The magnetization curve of a spin-(½, ½, 2, ½) Heisenberg strip with four sites, one triangle and one hexagon per cell

Each cell n ∈ ℤ has spins aₙ, bₙ, cₙ and dₙ of lengths ½, ½, 2 and ½ (ħ = 1), and

H = H₀ − h Sᶻ_total, with H₀ = Σₙ [aₙ·bₙ + aₙ·cₙ + bₙ·dₙ + cₙ·aₙ₊₁ + cₙ·bₙ₊₁ + dₙ·cₙ₊₁].

Bound M, the ground state's Sᶻ per cell, for h ≥ 0.

Bounds on energies, M and h are rounded outwards (lower ones down, upper ones up). Widths come from the printed bounds.

Let e(h) be the ground-state energy per cell. At h = 4.5, the translates of

K = a₃·b₃ + a₂·c₂ + b₂·d₂ + c₂·a₃ + c₂·b₃ + d₁·c₂ − 2 aᶻ₂ − 2.5 aᶻ₃ − 1.3 bᶻ₂ − 3.2 bᶻ₃ − 4.5 cᶻ₂ − 3.7 dᶻ₁ − 0.8 dᶻ₂

add up to H. The lowest sectors of K begin at −11.980 for total Sᶻ = 2 (42 states), −11.992 for 3 (22), −11.983 for 4 (7) and −11.25 for 5 (1). So e(4.5) ≥ −11.992.

Below, L ≤ e comes in the same way from clusters of up to eight spins, with the best added operator that cancels between translates. These are separate certificates, which are not printed, and L(4.5) = −11.933 improves on the bound from K. A matrix-product state with ⟨H₀⟩ ≤ ε and magnetization m (both rounded safely) gives e ≤ U = ε − hm, rounded up. Reversing all spins shows that M ≥ 0 for h > 0. A ground state at h is a trial state at h′, so (h′ − h)M ≤ U(h) − L(h′), and the best h′ on each side gives the last column. A cluster certificate proves M = 3.5 for h > 5.687.

h | ε | m | U | L | proved M
0 | −5.0456 | 0.5 | −5.0456 | −5.226 | within ±0.73
0.5 | −5.0456 | 0.5 | −5.2956 | −5.456 | 0.13 to 0.96
1 | −5.0456 | 0.5 | −5.5456 | −5.773 | 0.31 to 1.42
1.5 | −4.2764 | 1.1666 | −6.0263 | −6.288 | 0.57 to 1.61
2 | −3.7015 | 1.5 | −6.7015 | −6.961 | 0.92 to 1.74
2.5 | −3.7015 | 1.5 | −7.4515 | −7.68 | 1.16 to 1.98
3 | −2.2675 | 2 | −8.2675 | −8.437 | 1.31 to 2.39
3.5 | −0.6435 | 2.5 | −9.3935 | −9.462 | 1.91 to 2.54
4 | −0.6435 | 2.5 | −10.6435 | −10.685 | 2.36 to 2.58
4.5 | −0.6435 | 2.5 | −11.8935 | −11.933 | 2.43 to 2.91
5 | 1.2307 | 2.9004 | −13.2713 | −13.344 | 2.67 to 3.15
5.5 | 2.7576 | 3.1903 | −14.789 | −14.844 | 2.89 to 3.43
6 | 4.5 | 3.5 | −16.5 | −16.5 | 3.5

The trial states stay at m ≈ 1/2 (1/7 of saturation) from h = 0 to 1, but with U − L up to 0.2274 there, M is held only loosely. The trial state at h = 0 has, averaged over n, ⟨aᶻₙ⟩ = −0.261, ⟨bᶻₙ⟩ = −0.169, ⟨cᶻₙ⟩ = 1.121, ⟨dᶻₙ⟩ = −0.191, ⟨aₙ·bₙ⟩ = 0.160, ⟨aₙ·cₙ⟩ = −1.204, ⟨bₙ·dₙ⟩ = −0.058, ⟨cₙ·aₙ₊₁⟩ = −1.023, ⟨cₙ·bₙ₊₁⟩ = −1.459 and ⟨dₙ·cₙ₊₁⟩ = −1.462.

The trial states stay at m ≈ 3/2 (3/7 of saturation) from h = 2 to 2.5, but with U − L up to 0.2595 there, M is held only loosely. The trial state at h = 2 has, averaged over n, ⟨aᶻₙ⟩ = −0.346, ⟨bᶻₙ⟩ = 0.274, ⟨cᶻₙ⟩ = 1.704, ⟨dᶻₙ⟩ = −0.132, ⟨aₙ·bₙ⟩ = −0.139, ⟨aₙ·cₙ⟩ = −1.231, ⟨bₙ·dₙ⟩ = −0.487, ⟨cₙ·aₙ₊₁⟩ = −1.107, ⟨cₙ·bₙ₊₁⟩ = 0.207 and ⟨dₙ·cₙ₊₁⟩ = −0.945.

The trial energy −0.6435 − 2.5h exceeds L(3.5) by at most 0.0685 and L(4.5) by at most 0.0395, so 2.5 − 0.0685/(h − 3.5) ≤ M ≤ 2.5 + 0.0395/(4.5 − h) in between. For 3.75 ≤ h ≤ 4.25, this keeps M within 2.22 to 2.66, where 5/2 is 5/7 of saturation. The trial state at h = 3.5 has, averaged over n, ⟨aᶻₙ⟩ = −0.289, ⟨bᶻₙ⟩ = 0.482, ⟨cᶻₙ⟩ = 1.838, ⟨dᶻₙ⟩ = 0.469, ⟨aₙ·bₙ⟩ = −0.221, ⟨aₙ·cₙ⟩ = −1.175, ⟨bₙ·dₙ⟩ = 0.215, ⟨cₙ·aₙ₊₁⟩ = −1.058, ⟨cₙ·bₙ₊₁⟩ = 0.872 and ⟨dₙ·cₙ₊₁⟩ = 0.724.

At h = 4, the rows 3.5 and 4.5 give (−9.462 + 10.6435)/0.5 ≤ M ≤ (−10.6435 + 11.933)/0.5. That interval depends on the cluster (a run of sites in the order a₁, b₁, c₁, d₁, a₂, …) as follows.

best of up to three clusters of each length, by the sum of both L | L(3.5) | L(4.5) | M(4) | width, as a part of saturation | time
c₁…d₂ | −9.584 | −12.213 | 2.11 to 3.14 | 29% | 0.5 s
a₁…c₂ | −9.563 | −11.945 | 2.16 to 2.61 | 13% | 2 s
first table (up to 8 spins) | −9.462 | −11.933 | 2.36 to 2.58 | 6.3% | 11 s

The rounded table can't prove an exactly flat plateau, but it limits how wide one can be. A state of magnetization M has ⟨H₀⟩ ≥ L + hM for every row of the first table. To be a ground state it must lie at or below every trial energy, which is possible only between the fields listed here for chosen values of M.

M | ⟨H₀⟩ ≥ | lowest h | highest h
1/2 | −5.206 | 0 | (−4.2764 + 5.206)/(1.1666 − 0.5) ≤ 1.40
3/2 | −3.93 | (−3.93 + 5.0456)/(1.5 − 0.5) ≥ 1.11 | (−0.6435 + 3.93)/(2.5 − 1.5) ≤ 3.29
5/2 | −0.683 | (−0.683 + 2.2675)/(2.5 − 2) ≥ 3.16 | (1.2307 + 0.683)/(2.9004 − 2.5) ≤ 4.78